The dipole moment μ_z of H₂BO from energy bounds alone

H₂BO is planar (yz), with B–O in that order along the twofold axis z. It has B–H = 1.23 Å, B–O = 1.28 Å and ∠HBO = 121°. Ĥ is the Coulomb Hamiltonian of 7 electrons (8 more are frozen) in 8 orbitals: 5a₁² 1b₁² 1b₂² 2b₂¹ of Hartree–Fock (ROHF) in cc-pVDZ, and the 4 virtual combinations closest to the STO-3G space. Its rounded integrals define a finite-basis problem, not the continuum one. Energies are in mEh, with totals counted from E(ROHF) = −100.700 Eh. The spin-averaged Fock levels are 5a₁ −597, 1b₁ −575 (86% on O), 1b₂ −534 (49% on H), 2b₂ −250 (91% on O), 2b₁ 261 (86% on B), 6a₁ 591 (52% on B), 3b₂ 700 (54% on B) and 7a₁ 773 (69% on B). Percentages are uncertified weights of orbitals on sets of like atoms and, below, of vectors in excitations i → a of the ROHF determinant (only the largest are listed).

ψ is the lowest of 602 ²B₂ states (in C₂v), and A is the dipole moment μ_z, Σqz over all charges q, about the centre of nuclear charge (in D). Operators are projected on these states. Enclose ⟨A⟩ in ψ from the concavity of the lowest energy of Ĥ + λA, using a sharp floor under the second level and these trial states, found anew at each λ in fixed orbitals: configuration interaction truncated by excitation rank. Bounds are rounded outwards. Widths are taken from the printed bounds; other table entries, intermediate steps and diagnostics use unrounded values.

As exceptions, the worked example's bounds on ⟨A⟩, its δ, each λ* and ratios quoted in the text come from the printed numbers. The Ritz bound U is rounded up, and Temple's L down.

Shell by shell, ROHF gives −7.501 (frozen electrons) + 2×2.955 (5a₁) − 2×2.571 (1b₁) + 2×4.142 (1b₂) − 2.356 (2b₂) ≈ −0.80. A's spectrum lies between A₋ = −19.1 and A₊ = 27.2. With ψ as a trial state, the lowest ²B₂ level of Ĥ + λ(A + 0.8) obeys E₀(λ) ≤ E₀(0) + λ(⟨A⟩ + 0.8). So ⟨A⟩ is enclosed by a Ritz bound U ≥ E₀(0) and Temple's L = E − σ²/(β − E) ≤ E₀(±λ), where E and σ are a trial state's mean energy and spread. β is the second level (at λ = 0, 69% 1b₂ → 2b₂) rounded down, and is proved by an untimed Cholesky factorization after lifting the lowest state. λ is in mEh per D.

CISDT (253 functions) has U = −49.4. At λ = 20, L = −69.56 − 47.078²/(103 + 69.56) ≈ −82.5, so ⟨A⟩ ≥ −0.8 + (−82.5 + 49.4)/20 ≈ −2.5. At λ = −20, L = −61.05 − 48.310²/(177 + 61.05) ≈ −70.9, so ⟨A⟩ ≤ −0.8 + (−49.4 + 70.9)/20 ≈ 0.3.
λ | E | σ | β | L | ⟨A⟩
−100 | −385.1 | 60.9 | −186 | −403.8 | ≤ 2.8
−50 | −131.8 | 49.7 | 140 | −141.0 | ≤ 1.1
−20 | −61.0 | 48.3 | 177 | −70.9 | ≤ 0.3
−10 | −51.5 | 48.2 | 163 | −62.4 | ≤ 0.5
−5 | −49.5 | 48.1 | 155 | −60.9 | ≤ 1.5
0 | −49.4 | 48.1 | 145 | −61.4 | –
5 | −51.3 | 48.0 | 135 | −63.7 | ≥ −3.7
10 | −55.2 | 47.9 | 125 | −67.9 | ≥ −2.7
20 | −69.6 | 47.1 | 103 | −82.5 | ≥ −2.5
50 | −168.8 | 39.0 | 31 | −176.5 | ≥ −3.4
100 | −490.0 | 46.2 | −122 | −495.9 | ≥ −5.3

Summed over excited states, the uncertified curvature −E₀″(0) is χ = 2×1.50²/196 (69% 1b₂ → 2b₂) + 2×2.16²/480 (67% 1b₁ → 2b₁) + 2×1.53²/726 (24% 5a₁ → 6a₁) + 2×1.61²/998 (36% 5a₁ 1b₂ → 2b₂ 6a₁) + … ≈ 0.0786. If the uncertainty δ = U − L(0) = 12.0 and χ stayed constant, ±λ would give a width of 2δ/λ + χλ, which is least, 2.7, at λ* = √(24.0/0.0786) ≈ 17. Of the actual 2.8, rounding aside, about 58% comes from curvature, 39% from the errors of L and the rest from the error of U.

For each trial space, trying round λ in a range set by λ*, the excitation gap and A's spread, and with the width in units of 0.167, the distance from ROHF's −0.805 to the uncertified true −0.972:
trial | dimension | ms each | δ | λ* | best λ tried | lower | upper | width
ROHF | 1 | <0.1 | 460 | 110 | 20, −50 | A₋ | 19 | 230
CIS | 11 | 0.3 | 450 | 110 | 100, −50 | −8 | 7 | 90
CISD | 75 | 0.6 | 31 | 28 | ±20 | −4.7 | 1.1 | 35
CISDT | 253 | 3 | 12 | 17 | ±20 | −2.5 | 0.3 | 17
CISDTQ | 469 | 12 | 0.64 | 4.0 | ±5 | −1.33 | −0.66 | 4.0
CISDTQ5 | 578 | 22 | 0.030 | 0.87 | ±1 | −1.05 | −0.90 | 0.90
CISDTQ56 | 601 | 24 | 7.8×10⁻⁵ | 0.045 | ±0.05 | −0.9757 | −0.9685 | 0.043

From CISDT to CISDTQ56, δ shrinks 150000-fold and the width 390-fold. The ROHF value, −0.80486, is first excluded by CISDTQ5, and CISDTQ56 proves that correlation in this space lowers ⟨A⟩ by 0.1636 to 0.1709 D. ⟨A⟩ is negative, as CISDTQ is the first to prove. Of the uncertified shift, −0.167, changes of occupation (chiefly 5a₁ −0.019, 1b₁ −0.037, 1b₂ −0.055, 2b₂ +0.034 and 2b₁ +0.037) supply −0.040. The other −0.127 is off-diagonal, A_pq times the density matrix, with its largest terms from 1b₂–2b₂ (2×2.25×(−0.140) ≈ −0.63), 1b₁–2b₁ (2×1.86×0.109 ≈ 0.41) and 2b₂–3b₂ (2×1.61×0.0308 ≈ 0.099).

Varying B–O, with new orbitals but λ kept near its best value above, CISDTQ56 gives:
B–O | ROHF value | β − U | δ | λ | lower | upper
1.10 Å | −0.68 | 217 | 8.3×10⁻⁶ | ±0.02 | −1.0423 | −1.0399
1.28 Å | −0.8 | 195 | 7.8×10⁻⁵ | ±0.05 | −0.9757 | −0.9685
1.50 Å | −1.47 | 203 | 0.00018 | ±0.05 | −1.258 | −1.247
1.70 Å | −2.21 | 214 | 8.3×10⁻⁵ | ±0.05 | −1.7027 | −1.6950
2.00 Å | −3.28 | 207 | 1.1×10⁻⁵ | ±0.02 | −2.2602 | −2.2568

So ⟨A⟩ is higher at 1.28 Å than at any other value shown.